Deep tunnelling of SiF₃ in 1,1,1,2-tetrafluorodisilane

The SiF₃ group of 1,1,1,2-tetrafluorodisilane (SMILES F[SiH2][Si](F)(F)F) turns about its Si–Si bond. In cm⁻¹, on 2π-periodic functions,

H = −0.643 d²/dφ² + V, V = 254(1 − cos 3φ)/2 + 8(1 − cos 6φ)/2.

V was fitted to MP2/def2-TZVP energies along a relaxed scan, and F = 0.643 comes from the reduced moment of inertia; the rounded numbers define H.

The ground state, of energy E₀, has period 2π/3. The lowest level whose state gains a phase exp(2πi/3) over that angle lies higher by δ. Bound δ without subtracting two energies. All claims are about this model, not about experiment.

Bounds on E₀, δ and the integrals M and R are rounded outwards (lower ones down, upper ones up), but the tabulated q± and ψ± to the nearest. Ratios, percentages and bounds on δ come from the printed numbers.

Put θ = 3φ, let ψ be the ground state, and write M = ∫ψ² dθ and R = ∫ψ⁻² dθ over one period. Write the other state as fψ, with f(θ + 2π) = exp(2πi/3)f(θ). Then δ = min 5.787∫ψ²|f′|²/∫ψ²|f|². Over any period f changes by √3|f|, so by Cauchy–Schwarz 3|f|² ≤ R∫ψ²|f′|², and δ ≥ 17.361/(MR). Since 4·8 < 254, V rises all the way from θ = 0 to π, and ψ falls. Now try f = 1 + (exp(2πi/3) − 1)t, with t(θ) = R⁻¹∫₀^θ ψ⁻². It has |f|² = 1 − 3t(1 − t), and ψ²t ≤ θ/R up to π, so ∫ψ²|f|² ≥ M − 3π²/R and δ ≤ 17.361/(MR − 3π²).

A rough E₀ is enough. With c = cos θ, exp(3.37c) has local energy 69.27762 − 107.4978c + 57.72238c² ≥ 19.22, which is Barta's lower bound. The state cos^12(θ/2) has ⟨c⟩ = 12/13 and energy 5.787·12²/92 + 254/26 + 8·25/(13·14) ≈ 9.058 + 9.769 + 1.099. So 19.22 ≤ E₀ ≤ 19.93.

Start at the barrier top with ψ = 1, ψ′ = 0, and follow ψ″ = qψ, q = (V − E₀)/5.787, into the well. By Sturm's comparison a larger q makes ψ larger. On 8 steps of 22.5°, use q₊ = (max V − 19.22)/5.787 or q₋ = (min V − 19.93)/5.787, with values of ψ± at each step's end:

θ | V | q₋ | q₊ | ψ₋ | ψ₊
180° to 157.5° | 254.0 to 245.5 | 38.98 | 40.57 | 5.85 | 6.14
157.5° to 135° | 245.5 to 220.8 | 34.71 | 39.10 | 60.4 | 71.7
135° to 112.5° | 220.8 to 182.4 | 28.08 | 34.83 | 511 | 750
112.5° to 90° | 182.4 to 135.0 | 19.88 | 28.20 | 3210 | 6370
90° to 67.5° | 135.0 to 85.2 | 11.28 | 20.01 | 13900 | 40300
67.5° to 45° | 85.2 to 41.2 | 3.675 | 11.41 | 38500 | 175000
45° to 22.5° | 41.2 to 10.8 | −1.571 | 3.798 | 65500 | 489000
22.5° to 0° | 10.8 to 0.0 | −3.444 | −1.448 | held | 843000

The first entries are cosh(6.243π/8) and cosh(6.369π/8). ψ₋ is held constant from the step on which it would turn down, since the true ψ keeps rising. Integrating exactly, M ≤ 2∫ψ₊² ≤ 4.64×10¹¹ and R ≤ 2∫ψ₋⁻² ≤ 0.3205, which already proves δ ≥ 1.16×10⁻¹⁰ cm⁻¹. The table refines the steps, and its starred rows use 19.854 ≤ E₀ ≤ 19.8546, from 13 plane waves and a Schur complement.

steps | M | R | δ | upper/lower | time
8 | [6.22×10⁹, 4.64×10¹¹] | [0.3140, 0.3205] | [1.16×10⁻¹⁰, 8.89×10⁻⁹] | 77 | 2 ms
20 | [2.47×10¹⁰, 1.45×10¹¹] | [0.3141, 0.3159] | [3.79×10⁻¹⁰, 2.24×10⁻⁹] | 5.9 | 2 ms
100 | [4.92×10¹⁰, 7.49×10¹⁰] | [0.31437, 0.31505] | [7.35×10⁻¹⁰, 1.13×10⁻⁹] | 1.54 | 8 ms
500 | [5.63×10¹⁰, 6.56×10¹⁰] | [0.31444, 0.31496] | [8.40×10⁻¹⁰, 9.81×10⁻¹⁰] | 1.17 | 40 ms
2500 | [5.78×10¹⁰, 6.39×10¹⁰] | [0.31445, 0.31495] | [8.62×10⁻¹⁰, 9.56×10⁻¹⁰] | 1.11 | 200 ms
2500* | [5.837×10¹⁰, 5.917×10¹⁰] | [0.3148847, 0.3148927] | [9.31×10⁻¹⁰, 9.45×10⁻¹⁰] | 1.015 | 200 ms
20000* | [5.871×10¹⁰, 5.882×10¹⁰] | [0.3148880, 0.3148894] | [9.373×10⁻¹⁰, 9.391×10⁻¹⁰] | 1.0019 | 1.4 s

At 2500 steps the rough E₀ accounts for 86% of ln(upper/lower). In the end E₀ is known to 0.0006 cm⁻¹ and δ to 1.8×10⁻¹², or 0.19% of itself; subtraction would need both levels to 14 digits (uncertified, it gives 9.3818×10⁻¹⁰). Half a tunnelling period of the SiF₃ group in 1,1,1,2-tetrafluorodisilane is about 0.018 s. Mathieu's deep-well formula 34.722·√(2/π)·s^(3/4)·exp(−4√s), with s = 254/5.787 ≈ 43.8915 and the term 8(1 − cos 6φ)/2 ignored, gives 1.46×10⁻⁹, or 1.56 times the lower bound.

Gaps and ratios use the printed bounds unless stated. Intermediate decimals and uncertified values are each rounded from full precision. The final bounds are the row with 20000 steps, and the worked staircase is the first row.